Weighted clusters for the SU(3) Heisenberg model on the three-dimensional Lieb lattice

SU(3) spins, each with three colours, sit on the infinite three-dimensional Lieb lattice (a simple cubic lattice with an extra site on every bond). Its 3D cell has four sites (A, B1 to B3), and B1(0,1,0) is B1 shifted by (0,1,0) cells. Each cell's six bonds are equivalent, with J = 1: A–B1, A–B1(0,1,0), A–B2, A–B2(0,0,1), A–B3, A–B3(−1,0,0).
H = Σ J Pᵢⱼ counts each bond once. Pᵢⱼ swaps two sites' colours. Bound the ground-state energy per site, e.

Bounds are rounded outwards (lower ones down, upper ones up), and a tiny safety margin can shift even round values. Gaps and percentages come from the printed numbers.

Let p be the mean of ⟨P⟩ over the bonds. Then e = 1.5 p. The contents of Young diagrams with at most three rows show 6p ≥ −2 on a six-arm star (A, B1, B2, B3, B1(0,1,0), B2(0,0,1), B3(−1,0,0)). Multiplying by 0.25 gives e ≥ −0.5000.

Any state bounds e from above. These repeat a unit along the given cell vectors, perhaps with commuting or disjoint gates on top, so that interval arithmetic can evaluate them on the infinite lattice.
optimized unit | repeated by | e ≤
four unentangled spins | (1,0,0) (0,1,0) (0,0,1) | 10⁻⁶
two 10-site clusters | (1,0,0) (0,2,−1) (0,1,2) | −0.3402
two 10-site clusters joined by five 3-site gates | (1,0,0) (0,2,−1) (0,1,2) | −0.4079

For Anderson's cluster bound, spread one cell's total coupling, 6 for p, over the matching terms in a cluster, to make an operator W. Averaged over its symmetry copies, ⟨W⟩ = 4e in the ground state, so e ≥ λ/4 for its lowest eigenvalue λ. The weights can be tuned, and other terms added with weights that cancel over equivalent places, since neither changes that average. These are five of 25 clusters tried with tuned weights, each the best trade-off of bound and simplicity in its size range, except IV, picked as a weaker contrast:
I, A with four of its six neighbours: A, B2, B3, B2(0,0,1), B3(−1,0,0)
II, A with its six neighbours: A, B1, B2, B3, B1(0,1,0), B2(0,0,1), B3(−1,0,0)
III, A with its six neighbours and one further site: A, B1, B1(0,1,0), A(0,−1,0), B2, B3, B2(0,0,1), B3(−1,0,0)
IV, a bond with two of its six neighbours and five further sites: A, B1, A(0,−1,0), B1(0,1,0), A(0,1,0), B1(0,−1,0), A(0,−2,0), B1(0,2,0), A(0,2,0)
V, A with its six neighbours and four further sites: A, B1, B1(0,1,0), B2, B3, B2(0,0,1), B3(−1,0,0), A(1,0,0), A(−1,0,0), A(0,0,1), A(0,0,−1)

The table has certified lower bounds on e, with the number of free weights in brackets. The gap is from a row's best bound to the best trial state's energy, relative to 0.9079, that state's depth below the infinite-temperature energy 0.5.
cluster | sites | bonds | equal weights | tuned weights | added pair terms | added three-site terms | gap | seconds
I | 5 | 4 | −0.7501 | none free | none free | none free | 38% | <0.1
II | 7 | 6 | −0.5001 | none free | none free | none free | 10% | 0.1
III | 8 | 7 | −0.6327 | −0.5001 (3) | −0.5001 (6) | −0.5001 (13) | 10% | 0.5
IV | 9 | 8 | −1.1556 | −1.0966 (3) | −1.0966 (9) | −1.0966 (25) | 76% | 1
V | 11 | 10 | −0.8652 | −0.5001 (2) | −0.5001 (5) | not run | 10% | 6
The 8 sites of III beat the 9 of IV by 0.5965.

Number the sites of II from 1 to 7. Equal weights put 1 for p on 1–2, 1–3, 1–4, 1–5, 1–6, 1–7. For the Young diagrams [3,3,1], [4,2,1], [5,1,1], [3,2,2], [6,1], W's lowest levels are −2.0000, −2.0000, −2.0000, −1.0000, −1.0000, and no other sector goes below the least of them. Interval Cholesky factorization proves W ≥ −2.0001, so e ≥ −0.5001.

No cluster here improves on the −0.5000 worked out above. So −0.5000 ≤ e ≤ −0.4079, which is 0.4079 to 0.5000 below the unentangled state's 0. Diagonalizing 8 sites with periods (1,1,0) (1,0,1) (0,1,1) gives an uncertified −0.5000.